Temple's inequality for a quartic-plus-sextic potential in three dimensions

(a) A particle in three dimensions has H = −∇² + V with V = r⁶/4 + r⁴/4 (ħ²/2m = 1). E₀ is its lowest energy. Enclose E₀ from the mean and variance of H in simple states, with a proved bound on the next level.
(b) As in (a), with V = 2r⁶ + r⁴/4.

Bounds are rounded outwards (lower ones down, upper ones up), and energy variances are rounded up. Gaps and percentages come from the rounded numbers as printed.

(a) The ground state has no node, so work among radial states. Here ∇²ψ = ψ″ + 2ψ′/r, with weight r².

Let E₁ be the next level in this sector. The harmonic potential V₀ = 4r² has levels eₙ = 2(4n + 3). Since
  V − V₀ + 5 = r⁶/4 + r⁴/4 − 4r² + 5 = (r² − 2)²(r²/4 + 5/4) ≥ 0
min–max gives E₁ ≥ 14 − 5 = 9.

If E₁ ≥ ρ, then (H − E₀)(H − ρ) ≥ 0, so a state of mean energy η < ρ and variance σ² gives Temple's bounds η − σ²/(ρ − η) ≤ E₀ ≤ η. Take ρ = 9.

For ψ = φ = e^(−r²), (H − 6)ψ = (r⁶/4 + r⁴/4 − 4r²)φ. Averaging over the normalized φ², ⟨rⁿ⁺²⟩/⟨rⁿ⟩ = (n + 3)/4, so ⟨r²⟩ = 3/4, ⟨r⁴⟩ = 15/16, ⟨r⁶⟩ = 105/64, ⟨r⁸⟩ = 945/256, ⟨r¹⁰⟩ = 10395/1024 and ⟨r¹²⟩ = 135135/4096. Then
  (ψ, (H − 6)ψ) = ⟨r⁶/4 + r⁴/4 − 4r²⟩ = 105/256 + 15/64 − 3 = −603/256
  ‖(H − 6)ψ‖² = ⟨r¹²/16 + r¹⁰/8 − 31r⁸/16 − 2r⁶ + 16r⁴⟩ = 135135/65536 + 10395/8192 − 29295/4096 − 105/32 + 15 = 517575/65536
so η = 6 − 603/256 = 933/256 and σ² = 517575/65536 − (603/256)² < 2.35. Thus E₀ ≥ 933/256 − 2.35/(9 − 933/256) > 3.20.

So 3.20 ≤ E₀ ≤ 3.65, a gap of 13% of the zero-point energy. Numerically (uncertified) E₀ ≈ 3.426. On the same scale the lower bound misses it by 6.6%, and the upper by 6.5%. By Eckart's inequality this state has a squared overlap of at least (ρ − η)/(ρ − E₀) ≥ (1371/256)/(9 − 3.2) ≥ 0.923 with the true one.

(b) The harmonic potential V₀ = 9r² has levels eₙ = 3(4n + 3). Since
  V − V₀ + 7 = 2r⁶ + r⁴/4 − 9r² + 7 = (r² − 6/5)²(2r² + 83/20) + (9/10)(r² − 16/15)² ≥ 0
min–max gives E₁ ≥ 21 − 7 = 14.

Take ρ = 14.

For ψ = φ = e^(−3r²/2), (H − 9)ψ = (2r⁶ + r⁴/4 − 9r²)φ. Averaging over the normalized φ², ⟨rⁿ⁺²⟩/⟨rⁿ⟩ = (n + 3)/6, so ⟨r²⟩ = 1/2, ⟨r⁴⟩ = 5/12, ⟨r⁶⟩ = 35/72, ⟨r⁸⟩ = 35/48, ⟨r¹⁰⟩ = 385/288 and ⟨r¹²⟩ = 5005/1728. Then
  (ψ, (H − 9)ψ) = ⟨2r⁶ + r⁴/4 − 9r²⟩ = 35/36 + 5/48 − 9/2 = −493/144
  ‖(H − 9)ψ‖² = ⟨4r¹² + r¹⁰ − 575r⁸/16 − 9r⁶/2 + 81r⁴⟩ = 5005/432 + 385/288 − 20125/768 − 35/16 + 135/4 = 126355/6912
so η = 9 − 493/144 = 803/144 and σ² = 126355/6912 − (493/144)² = 8501/1296. Thus E₀ ≥ 803/144 − (8501/1296)/(14 − 803/144) > 4.79.

So 4.79 ≤ E₀ ≤ 5.58, a gap of 15% of the zero-point energy. Numerically (uncertified) E₀ ≈ 5.295. On the same scale the lower bound misses it by 9.5%, and the upper by 5.4%. By Eckart's inequality this state has a squared overlap of at least (ρ − η)/(ρ − E₀) ≥ (1213/144)/(14 − 4.79) ≥ 0.914 with the true one.